Ising chain of seven spins with a uniform cavity mode

With Pauli matrices X, Y, Z, and no cut-off on the quanta, whose energy is the unit,
H = h + a†a + gV(a + a†), g = 0.2,
h = 0.5(X₁ + X₂ + X₃ + X₄ + X₅ + X₆ + X₇) + 0.5(Z₁Z₂ + Z₂Z₃ + Z₃Z₄ + Z₄Z₅ + Z₅Z₆ + Z₆Z₇),
V = X₁ + X₂ + X₃ + X₄ + X₅ + X₆ + X₇.
Enclose the lowest energy E.

Bounds are rounded outwards (lower ones down, upper ones up). Gaps come from the printed numbers.

h has the lowest level −4.283. With |A|² = A†A, dropping |a + gV|² leaves h − 0.04V² ≥ −5.889, where
V² = 7 + 2(X₁X₂ + X₁X₃ + X₁X₄ + X₁X₅ + X₁X₆ + X₁X₇ + X₂X₃ + X₂X₄ + X₂X₅ + X₂X₆ + X₂X₇ + X₃X₄ + X₃X₅ + X₃X₆ + X₃X₇ + X₄X₅ + X₄X₆ + X₄X₇ + X₅X₆ + X₅X₇ + X₆X₇).
The bound ignores the commutators
C = [h, V] = i(Y₁Z₂ + Z₁Y₂ + Y₂Z₃ + Z₂Y₃ + Y₃Z₄ + Z₃Y₄ + Y₄Z₅ + Z₄Y₅ + Y₅Z₆ + Z₅Y₆ + Y₆Z₇ + Z₆Y₇),
D = [V, C] = 4(Y₁Y₂ − Z₁Z₂ + Y₂Y₃ − Z₂Z₃ + Y₃Y₄ − Z₃Z₄ + Y₄Y₅ − Z₄Z₅ + Y₅Y₆ − Z₅Z₆ + Y₆Y₇ − Z₆Z₇),
C†C = 12 + 2(X₁X₂ + Y₁Y₃ + Z₁Z₃ + X₂X₃ + Y₂Y₄ + Z₂Z₄ + X₃X₄ + Y₃Y₅ + Z₃Z₅ + X₄X₅ + Y₄Y₆ + Z₄Z₆ + X₅X₆ + Y₅Y₇ + Z₅Z₇ + X₆X₇) + 2(Y₁Z₂Y₃Z₄ + Y₁Z₂Z₃Y₄ + Z₁Y₂Y₃Z₄ + Z₁Y₂Z₃Y₄ + Y₁Z₂Y₄Z₅ + Y₁Z₂Z₄Y₅ + Z₁Y₂Y₄Z₅ + Z₁Y₂Z₄Y₅ + Y₁Z₂Y₅Z₆ + Y₁Z₂Z₅Y₆ + Z₁Y₂Y₅Z₆ + Z₁Y₂Z₅Y₆ + Y₁Z₂Y₆Z₇ + Y₁Z₂Z₆Y₇ + Z₁Y₂Y₆Z₇ + Z₁Y₂Z₆Y₇ + Y₂Z₃Y₄Z₅ + Y₂Z₃Z₄Y₅ + Z₂Y₃Y₄Z₅ + Z₂Y₃Z₄Y₅ + Y₂Z₃Y₅Z₆ + Y₂Z₃Z₅Y₆ + Z₂Y₃Y₅Z₆ + Z₂Y₃Z₅Y₆ + Y₂Z₃Y₆Z₇ + Y₂Z₃Z₆Y₇ + Z₂Y₃Y₆Z₇ + Z₂Y₃Z₆Y₇ + Y₃Z₄Y₅Z₆ + Y₃Z₄Z₅Y₆ + Z₃Y₄Y₅Z₆ + Z₃Y₄Z₅Y₆ + Y₃Z₄Y₆Z₇ + Y₃Z₄Z₆Y₇ + Z₃Y₄Y₆Z₇ + Z₃Y₄Z₆Y₇ + Y₄Z₅Y₆Z₇ + Y₄Z₅Z₆Y₇ + Z₄Y₅Y₆Z₇ + Z₄Y₅Z₆Y₇).

Eigenstates have ⟨[H, Va]⟩ = ⟨(C − V)a − gV²⟩ = 0. Adding cg times this and its adjoint turns the square into |a + g(1 − c)V − gcC|², and leaves h − g²[(1 + c²)V² − c(1 − c)D + c²C†C]. Its lowest level, a lower bound on E for any c, is at least −5.876 at c = 0.03, −5.871 at 0.05, −5.870 at 0.1, −5.886 at 0.15 and −5.918 at 0.2 (near the best of eleven values tried, 60 ms in all). For c = 0.1 the operator is
h − 0.0404V² + 0.0036D − 0.0004C†C.

The adiabatic bound works with the coordinate q = (a + a†)/2 instead. The zero-point energy of an oscillator of frequency κ gives a†a ≥ (1 − κ²)q² − (1 − κ)/2, and what is left can be minimized at each q. The lowest level of h + 0.4qV is concave in q, so it lies above its chords, and its slope is at most 2.8 in size. At q = −1.6, −1.4, …, 1.6 it is at least −3.089, −3.017, −3.002, −3.046, −3.148, −3.315, −3.559, −3.886, −4.284, −4.729, −5.203, −5.697, −6.205, −6.723, −7.247, −7.778, −8.312. With κ = 0.15 the worst piece is −4.061 − 2.655q + 0.9775q² − 0.425, at q ≈ 1.358, so E ≥ −6.289. A finer and wider grid gives −6.288 at κ = 0.15, and a coherent state at q = 1.35 gives E ≤ −5.821.

Ritz gives −5.050 with 1 quantum, −5.443 with 2, −5.756 with 4 and −5.83415 with 8. From below, E ≥ x if every 128×128 pivot Fₙ = h + n − x − (n + 1)g²VFₙ₊₁⁻¹V is positive, where a completed square shows Fₙ ≥ n/2 for large n. With that and Ritz at 23 quanta, E is in [−5.8347996, −5.8347995] (0.6 s). Relative to the shift from h's level (≈ 1.55) the gaps are 3.5% (square), 2.3% (commutator) and 29% (adiabatic).

uncertified means | h | V² | D | C†C
lowest level at c = 0 | −4.13 | 44.06 | 13.16 | 23.34
at c = 0.1 | −4.10 | 44.59 | 12.45 | 23.48
Ritz state, with ⟨a†a⟩ ≈ 1.7 | −4.07 | 45.06 | 11.63 | 23.97

As g varies, with the lower bounds on the left:
g | square | commutator (c) | adiabatic (κ) | E | coherent state
0.05 | −4.369 | −4.366 (0.15) | −4.581 (0.7) | [−4.361, −4.360] | −4.356
0.1 | −4.642 | −4.632 (0.1) | −4.969 (0.45) | [−4.616, −4.615] | −4.602
0.15 | −5.139 | −5.122 (0.1) | −5.515 (0.25) | [−5.094, −5.093] | −5.078
0.2 | −5.889 | −5.870 (0.1) | −6.288 (0.15) | [−5.835, −5.834] | −5.821
0.3 | −8.182 | −8.163 (0.05) | −8.611 (0.05) | [−8.132, −8.131] | −8.123
0.4 | −11.520 | −11.505 (0.03) | −11.972 (0.05) | [−11.481, −11.480] | −11.477